Closing an energy window from both sides: 6 electrons in 5 orbitals of vinyl acetate with its O3–C4–C5–H10 dihedral at 180°

Vinyl acetate (C₄H₆O₂, SMILES C=COC(C)=O, with its heavy atoms numbered from the left), turned about its C4–C5 bond so that the dihedral O3–C4–C5–H10 is 180° (from 59°). Bond lengths in Å: C4–C5 1.50; C4–O6 1.20. We keep 6 electrons in 5 localized RHF/6-31G orbitals, and freeze the other 40. Filled in the mean field: 1 = σ(C4–C5), 2 = π(C4–O6), 3 = p(O6). Empty: 4 = π*(C4–O6), 5 = σ*(C4–C5).

H = Σ h_pq E_pq + ½ Σ (pq|rs)(E_pq E_rs − δ_qr E_ps), where E_pq = a_p†a_q + b_p†b_q, and a and b annihilate up and down electrons. Our bounds are for this finite model, defined by these rounded integrals, with h_pq = h_qp, (pq|rs) = (qp|rs) = (rs|pq) and all others zero. All energies are in millihartree.
h11 = −2821, h22 = −2983, h33 = −3021, h44 = −2422, h55 = −1817, h13 = −119, h15 = −274, h24 = 221, h35 = 78
(11|11) = 709, (11|22) = 349, (11|33) = 305, (11|44) = 453, (11|55) = 638, (22|22) = 598, (22|33) = 591, (22|44) = 505, (22|55) = 348, (33|33) = 737, (33|44) = 464, (33|55) = 312, (44|44) = 546, (44|55) = 442, (55|55) = 625
(12|12) = 11, (13|13) = 4, (14|14) = 32, (15|15) = 153, (23|23) = 28, (24|24) = 146, (25|25) = 8, (34|34) = 12, (35|35) = 16, (45|45) = 27
(11|13) = −6, (11|15) = 30, (11|24) = 95, (11|35) = 35, (22|13) = 16, (22|15) = 73, (22|24) = −105, (22|35) = −36, (33|13) = 18, (33|15) = 53, (33|24) = −151, (33|35) = −63, (44|13) = 12, (44|15) = 108, (44|24) = 20, (44|35) = −9, (55|13) = −6, (55|15) = 9, (55|24) = 83, (55|35) = 34
(12|14) = 18, (12|23) = 1, (12|25) = 9, (12|45) = 16, (13|15) = 16, (13|24) = −2, (13|35) = −1, (14|23) = 1, (14|25) = 15, (14|34) = −1, (14|45) = 28, (15|24) = 34, (15|35) = −7, (23|25) = −3, (23|34) = −16, (23|45) = 4, (24|35) = 35, (25|34) = 3, (25|45) = 13, (34|45) = −2

We want a narrow window on the energy E of the lowest singlet. Is the lower bound or the trial state more at fault? The variational 2-RDM (two-electron reduced density matrix) lower bound, or bootstrap, is a semidefinite program. Its unknowns are the one- and two-body moments (expectation values), and it minimizes ⟨H⟩ under conditions that the true state meets. The moments that it finds, the minimizer, need not be those of any state. They can be taken real, and averaged over spin rotations and the changes of orbitals' signs that leave H unchanged. We start with the sum rules ⟨N⟩ = 6, ⟨E_pq N⟩ = 6⟨E_pq⟩ and ⟨S²⟩ = 0, and with ⟨O†O⟩ ≥ 0 for every O that removes two electrons (the P condition), adds two (Q) or moves one (G). At each step we try further conditions, going on to larger ones, up to a limit, if none gains much. We shortlist them by their results, and from that list keep the cheapest that gains at least three quarters as much as the best. We then try some larger trial states, and take the smallest that would gain more than that condition did. As if full CI were out of reach, we allow at most 42 coefficients.

For orbital 1, say, n1 = E11, m1 = 2 − n1, S1 is its spin, and z1 and s1 project on zero and single occupation. A configuration lists the number of electrons in each orbital. The upper bound comes from a cheap configuration-interaction (CI) trial state, here CI in the configurations 22200, 20220, 02202 and 21111, at −10747.184. Its main configurations, with their weights rounded down, are 22200 97.2%, 20220 1.9%, 02202 0.58%, 21111 0.11%. We start from the minimizer's likeliest configuration, and add others, now and later, in order of their gains in perturbation theory. Numbers are computed in floating point unless they are called proved. Proved bounds are rounded outwards. Unproved energies and gains can be off by 1 in their last digit, as we round them so that they add up. Working uses the printed numbers, an expectation value given without working uses the unrounded moments, and a 0 may be a small number rounded.

Step 1. P, Q and G give −10753.619, which leaves a gap of 6.435. We show a few of the moments, rounded, in units of 10⁻⁴. We mostly pick ones that differ a lot from the trial state's, or that a test below depends on.
moment | meaning | trial state | minimizer
m2 | holes in π(C4–O6) | 411 | 524
n4 | electrons in π*(C4–O6) | 411 | 539
z1 | σ(C4–C5) empty | 59 | 74
m1n4 | holes in σ(C4–C5) times electrons in π*(C4–O6) | 0 | 94
S1·S2 | spin correlation of σ(C4–C5) and π(C4–O6) | 0 | −11
E42² | a pair from π(C4–O6) to π*(C4–O6) | −2788 | −3024
E51E42 | electrons from σ(C4–C5) to σ*(C4–C5) and from π(C4–O6) to π*(C4–O6) | 0 | −518
Against the trial state, the minimizer changes the terms of H that move no electrons by +10.24. Among the others, it saves most on moving two electrons from σ(C4–C5) and π(C4–O6) to π*(C4–O6) and σ*(C4–C5) (−5.03), then a pair from π(C4–O6) to π*(C4–O6) (−3.45), then an electron from π(C4–O6) to π*(C4–O6) (−2.87).
With K = n4 + n5 electrons excited, ⟨K(K − 1)⟩/⟨K⟩ would be 1 for double excitations alone. It is 1.00 in the trial state and 1.20 in the minimizer, whose excitations come in larger bunches.

Erdahl's T1 condition is ⟨O†O + OO†⟩ ≥ 0 for any sum O of products of three annihilators. The three-body terms cancel. T2 is like T1, but for products of a creator followed by two annihilators. The negative eigenvalues of the whole T1 matrix, over spin orbitals, add up to −225 in those units, with most weight on products of the orbitals 145 (20%), 125 (12%), 124 (11%) and 245 (10%). Those of T2 add up to −1417, led by 2†15 (8%), 4†15 (6%), 5†24 (6%) and 4†24 (6%).

To find the numbered tests, we scan thousands of simple inequalities at the minimizer, and pick a few that it breaks, favouring short ones with a large estimated gain.

(1) W = S1·S2 − S1·S4 vanishes unless σ(C4–C5) has an unpaired electron. If only orbital 2 has one too, W ≥ −¾, and if only 4 has, W ≥ −¼. If both have, W is 0 in the quartet and ±½√3 in the doublets. So, rounding down, W ≥ −⅞ s1.
⟨⅞ s1 + S1·S2 − S1·S4⟩ = ⅞(10) + (−11) − 6 = −8.25, which is impossible. The trial state gives 0.

(2) An odd number of electrons in π(C4–O6) leaves a net spin. With Y = m2 − 1 and T = 2 S1 + S2, Y + 2Tz is odd, so its square is at least 1, and averaging over rotations gives 3Y² + 4T² ≥ 3.
⟨Y²⟩ = ⟨1 − m2 + 2 z2⟩ = 10000 − 524 + 2(238) = 9952
⟨T²⟩ = ⟨3 s1 + ¾ s2 + 4 S1·S2⟩ = 3(10) + ¾(47) + 4(−11) = 21.25
⟨3Y² + 4T² − 3⟩ = 3(9952) + 4(21.25) − 30000 = −59, which is impossible. The trial state gives 0.

T2′ extends T2 by letting each of its two squares add its own single annihilators, on any of the same orbitals, to O. Braces limit O to some orbitals. Three sets in braces give the orbitals for each of O's three factors. Doublet or quartet limits O to that spin. We can ask that a few orbitals have a positive reduced density matrix, with only the electron numbers and spins that the other orbitals can complete. Its higher moments are new unknowns, shared with any other condition on those orbitals.
A condition's cost is its number of Lagrange multipliers: one for an equation or inequality, and r(r + 1)/2 for each spin block with r rows, which makes 1000 for P, Q and G. Its least eigenvalue is that of its matrix at the current minimizer, in the moments' units, with a row for each distinct product of operators. Its gain is the rise in the bound when we add it and solve again. A density matrix has a row for each allowed state. Higher moments are chosen to make the least eigenvalue as large as possible, even where kept conditions share them.
To search for good orbitals for a type of condition, we estimate the gains of many choices, solve with up to three of the most promising, and list the best. Other candidates may just take the orbitals of a numbered test. In all we solve with 17 conditions, and list 9.
condition | cost | least eigenvalue | gain
(1) alone | 1 | – | 0.109
quartet T2 on {1,2} | 3 | −2.7 | 0.074
T2 on {1}†{1}{2,4} | 13 | −5.0 | 0.091
density matrix of {1,2} | 15 | −0.68 | 0.074
(2) for every choice of orbitals | 20 | – | 0.074
T1 on {1,3,5} | 37 | −5.0 | 0.157
T2′ on {1,2} | 81 | −2.7 | 0.074
T1 on {1,2,4,5} | 220 | −14 | 0.933
quartet T2 on {1,2,4,5} | 300 | −16 | 1.125
We keep T1 on {1,2,4,5}, and the gap falls to 5.502.

We can also lower the upper bound. The trial state has 5 coefficients, one for each spin-adapted configuration, and we try some with more.
trial state | coefficients | fall in energy
the same CI with 11211 and 21210 added | 8 | 2.849
the same CI with 11211, 21210, 02220 and 00222 added | 10 | 3.755
the same CI with 11211, 21210, 02220, 00222, 20121, 12102, 22101 and 22002 added | 14 | 4.428
multireference CISD (up to two electrons moved from 22200 or 20220) | 39 | 4.612
We move to the same CI with 11211 and 21210 added, at −10750.033, and the gap falls to 2.653.

Step 2.
moment | meaning | trial state | minimizer
m3 | holes in p(O6) | 12 | 33
n4 | electrons in π*(C4–O6) | 483 | 533
m1n4 | holes in σ(C4–C5) times electrons in π*(C4–O6) | 13 | 62
E51² | a pair from σ(C4–C5) to σ*(C4–C5) | −1500 | −1575
E42E53 | electrons from π(C4–O6) to π*(C4–O6) and from p(O6) to σ*(C4–C5) | −668 | −817

The negative eigenvalues of T1 add up to −109, led by 145 (18%), 125 (11%), 245 (9%) and 345 (8%). Those of T2 add up to −753, led by 2†15 (7%), 4†15 (6%), 5†45 (5%) and 5†25 (5%).

We solve with 15 conditions, and list 8.
condition | cost | least eigenvalue | gain
T2′ on {1,2} | 81 | 1.3 | 0.000
doublet T1 on {4,5}{1,2,3}{1,2,3} | 171 | −4.7 | 0.197
quartet T2 on {1,2,3,5} | 300 | −5.1 | 0.224
quartet T2 on {1,2,4,5} | 300 | −3.7 | 0.198
T2 on {1,3,5} | 423 | −4.8 | 0.160
all of T1 | 875 | −11 | 0.668
quartet T2 | 1275 | −10 | 0.681
T2′ on {1,2,3,4}†{4,5}{1,2,4} | 1695 | −7.7 | 0.386
We keep all of T1, and the gap falls to 1.985.

trial state | coefficients | fall in energy
CI with a fixed number of electrons in each group of orbitals (2 in {1,5}, 2 in {2,4}, 2 in {3}) | 10 | −1.288
CI with no singly occupied orbital (DOCI) | 10 | −3.793
CISD (up to two electrons moved from 22200) | 28 | 0.950
CI with at most two singly occupied orbitals | 40 | −2.496
We move to CISD (up to two electrons moved from 22200), at −10750.983, and the gap falls to 1.035.

Step 3.
moment | meaning | trial state | minimizer
m2 | holes in π(C4–O6) | 477 | 506
n4 | electrons in π*(C4–O6) | 484 | 516
m2n4 | holes in π(C4–O6) times electrons in π*(C4–O6) | 909 | 965
E42² | a pair from π(C4–O6) to π*(C4–O6) | −2891 | −2971
E51² | a pair from σ(C4–C5) to σ*(C4–C5) | −1505 | −1570
Against the trial state, the minimizer changes the terms of H that move no electrons by +2.92. Among the others, it saves most on moving a pair from π(C4–O6) to π*(C4–O6) (−1.16), then a pair from σ(C4–C5) to σ*(C4–C5) (−0.99), then an electron from π(C4–O6) to π*(C4–O6) (−0.65).

The whole T1 matrix has hardly any negative part. The negative eigenvalues of T2 add up to −45, led by 2†24 (11%), 4†24 (10%), 5†45 (6%) and 2†34 (6%).

We solve with 8 conditions, and list 6.
condition | cost | least eigenvalue | gain
density matrices of {1,2,3}, {1,2,4}, {1,2,5} and {1,3,5} | 364 | −0.06 | 0.015
T2 on {1,2,4} | 423 | −0.06 | 0.000
T2 on {2,3,4,5}†{1,5}{2,4} | 664 | −0.12 | 0.001
quartet T2 | 1275 | −0.90 | 0.035
T2 on {1,2,3,4,5}†{4,5}{1,2,3,4,5} | 3870 | −1.5 | 0.024
all of T2 | 9150 | −2.3 | 0.125
The last addition has cut the gain of quartet T2 from 0.681 to 0.035. We keep all of T2, and the gap falls to 0.910.

trial state | coefficients | fall in energy
the same CI with 00222, 20121 and 10221 added | 31 | 0.808
the same CI with 00222, 20121, 10221, 01212, 21012, 20022, 11112 and 02121 added | 37 | 0.903
multireference CISD (up to two electrons moved from 22200 or 20220) | 39 | 0.813
We move to the same CI with 00222, 20121 and 10221 added, at −10751.791, and the gap falls to 0.102.

We stop here, as the gap is under 0.3.

These three additions cost 10245. Leaving out each addition in turn would lose 0.000, 0.000 and 0.125. So all of T1, for one, could now be dropped. For comparison, with the last trial state, P, Q and G would leave 0.227 with all of T1 at a cost of 875, or 0.102 with all of T2′ at a cost of 10455.

For the conditions that we kept, the Lagrange multipliers write H as a constant plus terms with nonnegative expectation values (a sum-of-squares certificate, too long to print). Rounding them and the trial state, checking in exact arithmetic and rounding the result outwards proves −10751.894 ≤ E ≤ −10751.791.
Evaluating the certificate in the trial state shows where the remaining gap is, rounded so as to add up: 0.005 in Q, 0.001 in G, 0.003 in all of T1 and 0.093 in all of T2. The other conditions have under 0.001 each. Full CI, which is affordable here, gives −10751.890, so 0.099 of the gap is the trial state's own error.